A moment hierarchy for spins 1 on a 13-site fragment of the face-centred cubic lattice

All 13 sites have spin s = 1. H = Σ J Sᵢ·Sⱼ over 18 bonds:
J = 1 on 1–2, 1–4, 2–3, 2–4, 3–4, 4–9, 5–7, 5–10, 6–7, 6–10, 7–9, 7–10, 8–11, 8–12, 9–11, 11–12, 11–13, 12–13
It has 1,594,323 states and 48 site symmetries. Enclose its ground-state energy E₀.

Bounds are rounded outwards (lower ones down, upper ones up). Gaps and percentages come from the printed bounds.

Luttinger–Tisza. As a matrix, J + diag(μ) ⪰ 0 for μ = 2 on {1,3…8,11,13}, 1 on {2,10,12} and 3 on {9}. Then H + ½Σ μSᵢ² is a sum of squares, and E₀ ≥ −½Σ μ s(s+1) = −½(9×2×2 + 3×1×2 + 3×2) ≥ −24.000. With s² instead, unentangled states have ⟨H⟩ ≥ −12.000.

Or split H into solvable pieces and their symmetry images, and add up the minima. S(A) sums the spins on the sites A:
  0.5 S₄·S(1,3,9) ≥ −0.5×1×(3 + 1) = −2; likewise S₇·S(5,6,9) and S₁₁·S(8,9,13)
  0.5 S₉·S(4,7,11) ≥ −0.5×1×(3 + 1) = −2
  0.25 S(1,2,4)² ≥ 0; likewise S(2,3,4)², S(5,7,10)², S(6,7,10)², S(8,11,12)² and S(11,12,13)²
  0.5 S₂·S(1,3) ≥ −0.5×1×(2 + 1) = −1.5; likewise S₁₀·S(5,6) and S₁₂·S(8,13)
Pairs in several pieces get their full J: 2×0.5 = 1 on 1–2, 1–4, 2–4, 4–9 (and pairs equivalent by symmetry). Subtract the squares' s(s+1) terms, 4.5×2 = 9. So E₀ ≥ −3×2 − 2 − 3×1.5 − 9 = −21.5. Luttinger–Tisza's optimum would make 0.5 S₉·S(4,7,11) ≈ −3.0, below its minimum.

Singlets on 2–3, 4–9, 5–10, 6–7, 8–12, 11–13 give E₀ ≤ −6×2 = −12.

Matrix-product states of spin 1 keeping 10 and 19 multiplets (0.7 s) certify E₀ ≤ −17.515 and −17.526. From below, minimize ⟨H⟩ over moments that obey ⟨O†O⟩ ≥ 0 for O in a growing span of operators, and two commutator conditions that any ground state meets. Quadratics are Sᵢ·Sⱼ, Sᵢ×Sⱼ and the symmetric traceless tensors SᵢᵃSⱼᵇ (also with i = j). Gaps are relative to the best trial energy, −17.526:
  the identity and the 13 spins, which is Luttinger–Tisza with the best μ (13 moments, <0.1 s): E₀ ≥ −24.000, gap 37%
  + quadratics on the 18 bonds (85 moments, <0.1 s): E₀ ≥ −18.018, gap 2.8%
  + quadratics on 33 pairs within distance 2 (164 moments, 0.1 s): E₀ ≥ −17.681, gap 0.88%
  + quadratics on all 78 pairs (274 moments, 0.3 s): E₀ ≥ −17.642, gap 0.66%
  + ⟨[H, Sᵢ·Sⱼ×Sₖ]⟩ = 0 (274 moments, 0.2 s): E₀ ≥ −17.614, gap 0.50%
  + ⟨[O†, [H, O]]⟩ ≥ 0 (274 moments, 0.8 s): E₀ ≥ −17.598, gap 0.41%
  + Sᵢ(Sⱼ·Sₖ) and Sᵢ·Sⱼ×Sₖ on connected sites (625 moments, 1 s): E₀ ≥ −17.545, gap 0.11%
So −1.3497 ≤ E₀/13 ≤ −1.3481. Entanglement gains at least −12 + 17.526 = 5.526, and the enclosure's width, 0.019, is 0.34% of that.

The quadratics gain 6.358 in reaching −17.642. That bound falls to −18.035 (6% of the gain lost) without Sᵢ·Sⱼ, falls to −20.266 (41% of the gain lost) without Sᵢ×Sⱼ and barely changes without the tensors.

Uncertified mean ⟨Sᵢ·Sⱼ⟩ in the last relaxation (trial state in brackets), for 54 of the 78 pairs:
  distance 1: −1.499 (−1.500) on 6 pairs like 1–2, −1.250 (−1.248) on 6 pairs like 1–4, 0.832 (0.832) on 3 pairs like 2–4, −1.182 (−1.179) on 3 pairs like 4–9
  distance 2: 1.000 (1.000) on 3 pairs like 1–3, 0.645 (0.647) on 6 pairs like 1–9, −0.428 (−0.432) on 3 pairs like 2–9
  distance 3: −0.503 (−0.513) on 12 pairs like 1–7
  distance 4: 0.374 (0.378) on 12 pairs like 1–5
The pieces' gap of 23% arises as the trial state's unrounded correlations give 0.5 S₄·S(1,3,9) ≈ −1.84 against −2, 0.5 S₉·S(4,7,11) ≈ −1.77 against −2 and 0.25 S(1,2,4)² ≈ 0.54 against 0. Any other piece is within 0.01 of its minimum.

With ⟨H⟩ at most the trial energy, quadratics and commutators certify that in any ground state ⟨Sᵢ·Sⱼ⟩, averaged over the 3 pairs like 2–4, is in [0.678, 0.881], out of [−2, 1]. Likewise 1.5 ≤ S(S+1) ≤ 2.9, so the total spin is 1.